When does the finite-range well ln²(r) first bind in the d wave? Pointwise and averaged bounds

Take H = −∇² − g v(r) (ħ = 1, mass ½) in the continuum in three dimensions, with v(r) = ln²(r) for r < 1 and v = 0 beyond. Bound states with ℓ = 2 appear at g = g₁, g₂, …. Write the radial function at zero energy as r²f, and bound g₁ by iterating from f₀ = 1. Compare the start 1 − 5r⁴/9, and the case of ℓ = 3.

Bounds are rounded outwards (lower ones down, upper ones up), and Temple's parameter ρ is rounded down. Errors and gaps come from the printed numbers.

Let h = Gf be the bounded solution of −h″ − 6h′/r = v f on r ≤ 1 with h′(1) = −5h(1), which joins on to the radial function 1/r³ outside. G has a positive kernel and eigenvalues 1/gⱼ, so g₁ lies between the extremes of f/Gf for any positive f (Collatz–Wielandt). Put fₙ₊₁ = Gfₙ.

v f₀ = ln²(r)
f₁ = 1/20 − 67r²/1372 + 9r² ln(r)/98 − r² ln²(r)/14
f₀/f₁ has its minimum 1/(1/20) = 20 at r = 0, and has its maximum 1/(2/1715) = 1715/2 = 857.5 at r = 1.
v f₁ = ln²(r)/20 − 67r² ln²(r)/1372 + 9r² ln³(r)/98 − r² ln⁴(r)/14
f₂ = 1569/1097600 − 67r²/27440 + 9r² ln(r)/1960 − r² ln²(r)/280 + 126059r⁴/123451776 − 92117r⁴ ln(r)/24004512 + 8753r⁴ ln²(r)/1333584 − 43r⁴ ln³(r)/7938 + r⁴ ln⁴(r)/504
f₁/f₂ has its minimum (1/20)/(1569/1097600) = 54880/1569 ≈ 34.978 at r = 0, and has its maximum (2/1715)/(1504/168781725) = 98415/752 ≈ 130.87 at r = 1. Then f₃ and f₄ are found in the same way, but not written out.

G is symmetric, so aᵢ₊ⱼ = ∫₀¹ r⁶ v fᵢ fⱼ dr depends only on i + j, and each aₖ/aₖ₊₁ is a Rayleigh quotient above g₁.
a₀ = 2/343 ≈ 0.005830904
a₁ = 1/3430 − 67/500094 − 1/11907 − 4/137781 = 1504/33756345 ≈ 0.00004455459, a₀/a₁ = 98415/752 ≈ 130.8710
a₂ ≈ 5.1098232×10⁻⁷, a₁/a₂ ≈ 87.19399
a₃ ≈ 6.8127419×10⁻⁹, a₂/a₃ ≈ 75.00392
a₄ ≈ 9.7073226×10⁻¹¹, a₃/a₄ ≈ 70.18147

Temple's inequality needs a number ρ ≤ g₂. Here Tr G = ∫₀¹ r v dr/5 = 1/20 = 0.05, so g₁ ≤ a₁/a₂ ≤ 87.2 gives g₂ ≥ 1/(1/20 − 1/87.2) ≥ 25.9, which is no use, being below g₁. Likewise Tr G² = 197/548800 ≈ 0.00035897 gives g₂ ≥ 66.3. Likewise Tr G³ ≈ 4.3311×10⁻⁶ gives g₂ ≥ 70.7. With ρ = 70.7, g₁ ≥ (ρaₖ₊₁ − aₖ)/(ρaₖ₊₂ − aₖ₊₁) if the numerator is positive. The row for fₙ gives the extremes of fₙ₋₁/fₙ, and then Temple's lower and Rayleigh's upper bound from the unrounded moments up to a₂ₙ, each pair with its relative gap.

iterate | least ratio | greatest | gap/g₁ | Temple | Rayleigh | gap/g₁
f₁ | 20.0 | 858 | 1280% | none | 87.2 | open
f₂ | 34.9 | 130.9 | 146% | none | 70.2 | open
f₃ | 45.7 | 87.2 | 63% | 47.7 | 66.9 | 29%
f₄ | 53.1 | 75.1 | 33% | 61.8 | 66.03 | 6.4%

A validated node count gives 65.677 < g₁ < 65.678, and g₂ ≈ 119.6. Measured from the middle of that interval, the last step divided the least ratio's error by 1.6 and Rayleigh's by 3.5.

Starting instead from f₀ = 1 − 5r⁴/9:
v f₀ = ln²(r) − 5r⁴ ln²(r)/9
f₁ = 119/2430 − 67r²/1372 + 9r² ln(r)/98 − r² ln²(r)/14 + 1115r⁶/1293732 − 85r⁶ ln(r)/19602 + 5r⁶ ln²(r)/594
f₀/f₁ has its minimum 1/(119/2430) = 2430/119 ≈ 20.420 at r = 0, and has its maximum (4/9)/(20528/20543985) = 2282665/5132 ≈ 444.79 at r = 1. Then f₂ is found in the same way, but not written out.
a₀ = 2/343 − 20/11979 + 2/10935 ≈ 0.004344214
a₁ ≈ 0.00003744790, a₀/a₁ ≈ 116.0069
a₂ ≈ 4.441939×10⁻⁷, a₁/a₂ ≈ 84.30530
So a₁/a₂ gives g₁ ≤ 84.4, an error of 29% instead of 33%, and f₁/f₂ lies between 35.4 and 122.5, a gap of 133% instead of 146%.

For ℓ = 3, the radial function is r³f, −h″ − 8h′/r = v f with h′(1) = −7h(1), and aᵢ₊ⱼ = ∫₀¹ r⁸ v fᵢ fⱼ dr. From f₀ = 1:
v f₀ = ln²(r)
f₁ = 1/28 − 103r²/2916 + 11r² ln(r)/162 − r² ln²(r)/18
f₀/f₁ has its minimum 1/(1/28) = 28 at r = 0, and has its maximum 1/(2/5103) = 5103/2 = 2551.5 at r = 1. Then f₂ is found in the same way, but not written out.
a₀ = 2/729 ≈ 0.002743484
a₁ = 1/10206 − 103/1940598 − 1/35937 − 4/483153 = 7232/821843253 ≈ 8.799732×10⁻⁶, a₀/a₁ = 1127357/3616 ≈ 311.7691
a₂ ≈ 4.7406452×10⁻⁸, a₁/a₂ ≈ 185.6231
a₃ ≈ 3.1660014×10⁻¹⁰, a₂/a₃ ≈ 149.7360
a₄ ≈ 2.3497662×10⁻¹², a₃/a₄ ≈ 134.7369
Tr G³ ≈ 8.5374×10⁻⁷ and g₁ ≤ a₁/a₂ ≤ 185.7 allow ρ = 112. That is too low for Temple's inequality at f₂, so the least value of f₁/f₂ and the quotient a₃/a₄ leave 50 ≤ g₁ ≤ 135.